Zero-point energy of ²⁷Al¹²⁷I from local energies

The ¹Σ⁺ state of ²⁷Al¹²⁷I, not rotating, is modelled in cm⁻¹ on the whole line by

H = −1.091 d²/dx² + V, V = 23070y² − 200y³ + 2500y⁴, y = 1 − e⁻ˣ < 1.

Here x = 1.2(r − 2.556) for a bond length r in Å, and the reduced mass 22.251 u gives the kinetic coefficient K = 1.091. V was fitted to CCSD(T)/def2-TZVPP energies from 2.32 to 2.96 Å (rms error 0.9 cm⁻¹ about its unrounded minimum) and made to keep a single well outside that range; the rounded numbers define H.

Enclose the lowest eigenvalue E₀, and test the spectroscopic formulas for ²⁷Al¹²⁷I against it. All claims are about this model, not about experiment.

Bounds, including any figure marked "at least", are rounded outwards (lower ones down, upper ones up). Slacks and percentages come from the printed numbers.

Expanding, V = 23070(x² − 1.009x³ + 0.7047x⁴ + …). Perturbation theory then gives levels Y₀₀ + ωₑ(v + ½) − ωₑxₑ(v + ½)², with ωₑ = 2√(1.091·23070) = 317.297148, ωₑxₑ = 0.928000 and Dunham's constant Y₀₀ = 0.045500.

A Morse curve D(y − η)² has levels (2v + 1)√(KD)(1 − η) − K(v + ½)². With D = 23082 and η = 1.4×10⁻⁵, V minus that curve is about −4.524×10⁻⁶ + 0.6463y − 12y² − 200y³ + 2500y⁴, which is at least −0.026 (lowest at y = −0.040). So

E₀ ≥ √(1.091·23082)·0.999986 − 1.091/4 − 0.026 ≥ 158.388.

For A = d/dx + W(y), H = K A†A + U with U = V − KW² + K(1 − y)dW/dy, so E₀ ≥ min U. A linear W repeats the Morse comparison. A term wy² in W would cancel the −200y³ at w ≈ −0.630, and keeps U bounded below for |w| < √(2500/1.091) = 47.9. Take

W = −0.5043 + 145.47y − 0.62y²,
U ≈ 158.4303 + 0.01205y − 16.55y² − 3.202y³ + 2500y⁴.

U has minima 158.4028 at y = −0.057 and 158.4030 at y = 0.058, so E₀ ≥ 158.402. That removes 19% of the Morse bound's slack. It is still 0.060 under the best upper bound below, 158.4617453. In an uncertified grid solution the discarded K⟨A†A⟩ accounts for 6.2×10⁻⁵ cm⁻¹, and the rest is the mean of U above the bound.

From above, take φ = exp(−145.09x − 145.6e⁻ˣ). Integrating by parts, 291.2⟨yⁿ⁺¹⟩ = (1.02 − n)⟨yⁿ⟩ + n⟨yⁿ⁻¹⟩, so ⟨y⟩ = 0.003503, ⟨y²⟩ = 0.00343430651, ⟨y³⟩ = 1.2500×10⁻⁵ and ⟨y⁴⟩ = 3.52959×10⁻⁵. The kinetic energy is 1.091·145.09/2, and

E₀ ≤ ⟨H⟩ ≈ 79.1465950 + 79.2294511 − 0.0024999 + 0.0882398, at most 158.461786.

The local energy Hφ/φ ≈ 158.566 + 3.177y − 58.5y² − 200y³ + 2500y⁴ has variance σ² = 0.041598. Also V ≥ 23100y² − 1, which puts E₁ above 472.8. Temple's inequality, E₀ ≥ ⟨H⟩ − σ²/(E₁ − ⟨H⟩), then lowers ⟨H⟩ by 0.041598/(472.8 − 158.461786) ≈ 0.0001323, to E₀ ≥ 158.461653.

Now multiply φ by a polynomial F(y). Any positive ψ gives Barta's bound E₀ ≥ min Hψ/ψ, which is the factorization with W = −ψ′/ψ; a linear program chooses F for it. Temple's bound uses the F of lowest energy (Ritz's). Each slack is the distance below 158.4617453, relative to the anharmonic shift |E₀ − ωₑ/2| = 0.187.

degree ≤ | Barta | slack | Temple | slack | Ritz (upper) | time
0 | 158.11 | 188% | 158.461653 | 0.049% | 158.461786 | 200 ms
2 | 158.381 | 43% | 158.461653 | 0.049% | 158.461778 | 300 ms
4 | 158.406 | 30% | 158.4617445 | 0.00043% | 158.4617455 | 400 ms
6 | 158.4603 | 0.77% | 158.4617452 | 5.3×10⁻⁵% | 158.4617453 | 700 ms
8 | 158.461706 | 0.021% | 158.4617452 | 5.3×10⁻⁵% | 158.4617453 | 2.2 s

Barta's certificate for degree ≤ 4 is F = 1 − 0.0055y + 0.061y² + 0.265y³ + 0.08y⁴. Its local energy dips to 158.4061 at y = −0.059 and 158.4067 at y = 0.056, while φ has an rms width of 0.058 in y. Sturm's theorem shows that neither F nor (H − 158.406)(Fφ)/φ has a root with y ≤ 1.

Barta's bound passes Temple's for φ alone at degree 8. For ²⁷Al¹²⁷I the best enclosure is 158.4617452 ≤ E₀ ≤ 158.4617453 cm⁻¹. Hence ωₑ/2 = 158.649 is too high by at least 0.18, ωₑ/2 − ωₑxₑ/4 = 158.4166 is too low by at least 0.045 and ωₑ/2 − ωₑxₑ/4 + Y₀₀ = 158.462074 is too high by at least 0.00032.

Gaps and ratios use the printed bounds unless stated. Intermediate decimals and uncertified values are each rounded from full precision, but the tested formulas use the printed constants. The final lower bound is the table's at degree 6, and the worked certificates are lower rungs.